Three-index conditions on a few orbitals: SAlO, (9e, 8o)

The model geometry is linear, with these bond lengths in Å: Al–O 1.67; Al–S 2.05. H is the Coulomb Hamiltonian of 9 electrons in the 8 natural orbitals of a ²B₁ CASSCF/cc-pVDZ solution, with 14 inner orbitals (10 a₁, 2 b₁, 2 b₂) kept full. This finite model is defined by its integrals in double precision, and its lower bounds say nothing about the continuum.

Orbitals (C2v labels; main atomic weights):
1 (b₂): O 2pπ
2 (b₂): π(Al–S); S 3p 85%, Al 3p 14%
3 (b₁): π(Al–S); S 3p 81%, Al 3p 18%
4 (a₁): σ(Al–S); S 3p 64%, Al 3s 18%
5 (b₁): O 2pπ
6 (b₁): π*(Al–S); Al 3p 52%, S 3p 15%, non-valence 31%
7 (b₂): π*(Al–S); Al 3p 50%, S 3p 13%, non-valence 35%
8 (a₁): σ*(Al–S); Al 3s 41%, S 3p 27%, non-valence 24%

The determinant Φ with occupations |22221000⟩ and unpaired spins up lies at −714.3138 hartree. E is H's lowest doublet eigenvalue, in millihartree (mEh) from there, and −E will be called the correlation energy. On which orbitals must T1 and T2′ be imposed to mend the DQG lower bound?

Energy bounds are rounded outwards (lower ones down, upper ones up). The gaps and percentages that follow come from the printed numbers.

⟨H⟩ is linear in the one- and two-electron density matrices (the moments), so its minimum under conditions that every state obeys is a lower bound, here certified in interval arithmetic. The minimizing moments are called the optimum. With annihilators a, occupations n = a†a and their total N, ⟨B†B⟩ ≥ 0 for any linear combination B of monomials aa (D), a†a† (Q) or a†a (G). For aaa (T1) or a†aa (T2), the three-electron terms cancel in ⟨B†B + BB†⟩ ≥ 0. T2′ is ⟨B†B + CC†⟩ ≥ 0, where C is of type a†aa and B adds single annihilators to it. With S_z = S = 1/2, the sum rules are ⟨X(N↑ − 5)⟩ = ⟨X(N↓ − 4)⟩ = ⟨XS₊⟩ = 0 for X = 1 or a†a.

Full CI (602 ²B₁ functions) gives a state Ψ with the leading weights |22221000⟩ 0.947, |22111101⟩ 0.0095, |21211011⟩ 0.0090, |21121110⟩ 0.0075, |22201002⟩ 0.0059, |22021200⟩ 0.0057 and occupations 2.000, 1.970, 1.967, 1.955, 1.001, 0.038, 0.035, 0.035. Ψ proves E ≤ −63.478 and is numerically exact, so a lower bound's gap to that is its own slack. DQG gives E ≥ −70.05 in 1.0 s, a gap of 6.572 mEh, or 10% of the correlation energy.

Restricted to k orbitals, T1 and T2′ are matrices with one row for each operator, or C(2k,3) + 2k C(2k,2) + 2k rows. The DQG optimum, with (uncertified) occupations 1.989, 1.961, 1.957, 1.955, 1.013, 0.042, 0.039, 0.045, violates them by over 10⁻⁵ on 6 of the 28 pairs, 41 of the 56 triples and 69 of the 70 quadruples of orbitals. An eigenvalue is the least value of a condition's mean square over B with coefficients of norm 1. Each line below adds the conditions on one of the most violated sets to DQG, or on all sets of a size at once, as separate matrices.
orbitals | rows | lowest eigenvalue | E ≥ | DQG gap closed
{3,7} | 32 | −0.0030 | −70.02 | 0.5%
{4,8} | 32 | −0.0030 | −69.61 | 6.7%
{2,6,7} | 116 | −0.0050 | −69.65 | 6.1%
{3,6,7} | 116 | −0.0042 | −69.80 | 3.8%
{2,3,7} | 116 | −0.0040 | −69.83 | 3.3%
{2,4,7,8} | 288 | −0.0090 | −68.60 | 22%
{3,4,6,8} | 288 | −0.0082 | −68.61 | 22%
{2,3,6,7} | 288 | −0.0082 | −68.80 | 19%
{3,4,7,8} | 288 | −0.0059 | −69.05 | 15%
all pairs | 896 | – | −69.54 | 7.8%
all triples | 6496 | – | −68.30 | 27%

Now grow the best of those quadruples, 2 [π(Al–S)], 4 [σ(Al–S)], 7 [π*(Al–S)] and 8 [σ*(Al–S)], by adding each time the orbital that exposes the lowest eigenvalue. The DQG optimum violates T1 on the set. Take B₁ = a₈↑a₄↓a₂↑ and B₂ = a₇↑a₂↓a₂↑ (braces are anticommutators).
rounded mean of | Ψ | DQG
{B₁†, B₁} = n₂↑n₄↓n₈↑ + (1−n₂↑)(1−n₄↓)(1−n₈↑) = 1 − n₂↑ − n₄↓ − n₈↑ + n₂↑n₄↓ + n₂↑n₈↑ + n₄↓n₈↑ | 0.011 | 0.013
{B₂†, B₂} = n₂↑n₂↓n₇↑ + (1−n₂↑)(1−n₂↓)(1−n₇↑) | 0.004 | −0.001
{B₁†, B₂} = [n₂↑ + (1−n₂↑)]a†₄↓a†₈↑a₇↑a₂↓ = a†₄↓a†₈↑a₇↑a₂↓ | 0.004 | 0.007
The last column's −0.001 for B₂ is already impossible, and the cross term makes it worse. For B = B₁ − 2B₂, ⟨B†B + BB†⟩ = 0.013 − 4×0.001 − 4×0.007 = −0.019, against 0.011 in Ψ.
The DQG optimum violates T2′ on the set. Take B₁ = a†₇↑a₇↓a₄↓ and B₂ = a†₈↑a₇↓a₂↓.
rounded mean of | Ψ | DQG
{B₁†, B₁} = n₄↓(1−n₇↑)n₇↓ + (1−n₄↓)n₇↑(1−n₇↓) = n₇↑ − n₄↓n₇↑ + n₄↓n₇↓ − n₇↑n₇↓ | 0.0097 | 0.0068
{B₂†, B₂} = n₂↓n₇↓(1−n₈↑) + (1−n₂↓)(1−n₇↓)n₈↑ | 0.0039 | −0.0004
{B₁†, B₂} = −[n₇↓ + (1−n₇↓)]a†₄↓a†₈↑a₇↑a₂↓ = −a†₄↓a†₈↑a₇↑a₂↓ | −0.0040 | −0.0068
The last column's −0.0004 for B₂ is already impossible, and the cross term makes it worse. For B = B₁ + B₂, ⟨B†B + BB†⟩ = 0.0068 − 0.0004 − 2×0.0068 = −0.0072, against 0.0056 in Ψ. With 288 rows on {2,4,7,8} (1.0 s), E ≥ −68.60: 22% of the DQG gap is closed.

Adding orbital 1, 3, 5 or 6 would expose an eigenvalue of −0.0048, −0.0059, −0.0027 or −0.0044, so 3 [π(Al–S)] is next. The previous optimum violates T1 on the enlarged set. Take B₁ = a₈↓a₇↓a₇↑, B₂ = a₈↓a₃↓a₃↑ and B₃ = a₈↓a₄↓a₄↑.
rounded mean of | Ψ | optimum
{B₁†, B₁} = n₇↑n₇↓n₈↓ + (1−n₇↑)(1−n₇↓)(1−n₈↓) = 1 − n₇↑ − n₇↓ − n₈↓ + n₇↑n₇↓ + n₇↑n₈↓ + n₇↓n₈↓ | 0.9618 | 0.9586
{B₂†, B₂} = n₃↑n₃↓n₈↓ + (1−n₃↑)(1−n₃↓)(1−n₈↓) | 0.0175 | 0.0200
{B₃†, B₃} = n₄↑n₄↓n₈↓ + (1−n₄↑)(1−n₄↓)(1−n₈↓) | 0.0071 | 0.0059
{B₁†, B₂} = [n₈↓ + (1−n₈↓)]a†₇↑a†₇↓a₃↓a₃↑ = a†₇↑a†₇↓a₃↓a₃↑ | −0.0087 | 0.0041
{B₁†, B₃} = [n₈↓ + (1−n₈↓)]a†₇↑a†₇↓a₄↓a₄↑ = a†₇↑a†₇↓a₄↓a₄↑ | −0.0529 | −0.0599
{B₂†, B₃} = [n₈↓ + (1−n₈↓)]a†₃↑a†₃↓a₄↓a₄↑ = a†₃↑a†₃↓a₄↓a₄↑ | 0.0066 | 0.0092
For B = B₁ − 5B₂ + 11B₃, the last column gives ⟨B†B + BB†⟩ = 0.9586 + 25×0.0200 + 121×0.0059 − 10×0.0041 − 22×0.0599 − 110×0.0092 = −0.1983, against 0.4556 in Ψ.
The previous optimum violates T2′ on the enlarged set. Take B₁ = a†₃↑a₃↓a₂↓ and B₂ = a†₇↑a₇↓a₂↓.
rounded mean of | Ψ | optimum
{B₁†, B₁} = n₂↓(1−n₃↑)n₃↓ + (1−n₂↓)n₃↑(1−n₃↓) = n₃↑ − n₂↓n₃↑ + n₂↓n₃↓ − n₃↑n₃↓ | 0.0074 | 0.0060
{B₂†, B₂} = n₂↓(1−n₇↑)n₇↓ + (1−n₂↓)n₇↑(1−n₇↓) | 0.0008 | 0.0005
{B₁†, B₂} = [n₂↓ + (1−n₂↓)]a†₃↓a†₇↑a₇↓a₃↑ = a†₃↓a†₇↑a₇↓a₃↑ | 0.0011 | 0.0037
In the last column the cross term's size exceeds the Cauchy–Schwarz limit √(0.0060×0.0005) = 0.0017. For B = B₁ − 2B₂, ⟨B†B + BB†⟩ = 0.0060 + 4×0.0005 − 4×0.0037 = −0.0068, against 0.0062 in Ψ. With 580 rows on {2,3,4,7,8} (1.3 s), E ≥ −67.69: 36% of the DQG gap is closed.

Adding orbital 1, 5 or 6 would expose an eigenvalue of −0.0052, −0.0039 or −0.010, so 6 [π*(Al–S)] is next. The previous optimum violates T1 on the enlarged set. For B = a₆↓a₄↑a₃↓, {B†, B} = n₃↓n₄↑n₆↓ + (1−n₃↓)(1−n₄↑)(1−n₆↓) = 1 − n₃↓ − n₄↑ − n₆↓ + n₃↓n₄↑ + n₃↓n₆↓ + n₄↑n₆↓ has the mean 0.001 in Ψ, but −0.003 in that optimum.
The previous optimum violates T2′ on the enlarged set. Take B₁ = a†₃↑a₄↑a₃↓ and B₂ = a†₈↓a₆↓a₃↓.
rounded mean of | Ψ | optimum
{B₁†, B₁} = (1−n₃↑)n₃↓n₄↑ + n₃↑(1−n₃↓)(1−n₄↑) = n₃↑ − n₃↑n₃↓ − n₃↑n₄↑ + n₃↓n₄↑ | 0.010 | 0.010
{B₂†, B₂} = n₃↓n₆↓(1−n₈↓) + (1−n₃↓)(1−n₆↓)n₈↓ | 0.004 | −0.001
{B₁†, B₂} = [n₃↓ + (1−n₃↓)]a†₄↑a†₈↓a₆↓a₃↑ = a†₄↑a†₈↓a₆↓a₃↑ | 0.004 | 0.007
The last column's −0.001 for B₂ is already impossible, and the cross term makes it worse. For B = B₁ − 2B₂, ⟨B†B + BB†⟩ = 0.010 − 4×0.001 − 4×0.007 = −0.022, against 0.010 in Ψ. With 1,024 rows on {2,3,4,6,7,8} (2.2 s), E ≥ −65.252: 73% of the DQG gap is closed.

Adding orbital 1 or 5 would expose an eigenvalue of −0.0057 or −0.0047, so 1 [O 2pπ] is next. With 1,652 rows on {1,2,3,4,6,7,8} (4.4 s), E ≥ −64.588: 83% of the DQG gap is closed.

Orbital 5 [O 2pπ] comes last. With 2,496 rows on {1,2,3,4,5,6,7,8} (10 s), E ≥ −63.759: 96% of the DQG gap is closed, and 0.281 mEh (0.44% of the correlation energy) is left.

Leaving one orbital out loses part of the full gain, from DQG to T1 and T2′ on all orbitals:
orbital | occupation in Ψ | E ≥ | share of the full gain lost
1 [O 2pπ] | 2.000 | −64.556 | 13%
2 [π(Al–S)] | 1.970 | −66.35 | 41%
3 [π(Al–S)] | 1.967 | −66.41 | 42%
4 [σ(Al–S)] | 1.955 | −66.98 | 51%
5 [O 2pπ] | 1.001 | −64.588 | 13%
6 [π*(Al–S)] | 0.038 | −66.69 | 47%
7 [π*(Al–S)] | 0.035 | −66.85 | 49%
8 [σ*(Al–S)] | 0.035 | −66.76 | 48%

So 6 of the 8 orbitals, with 41% of the rows, bring 76% of what all 8 gain.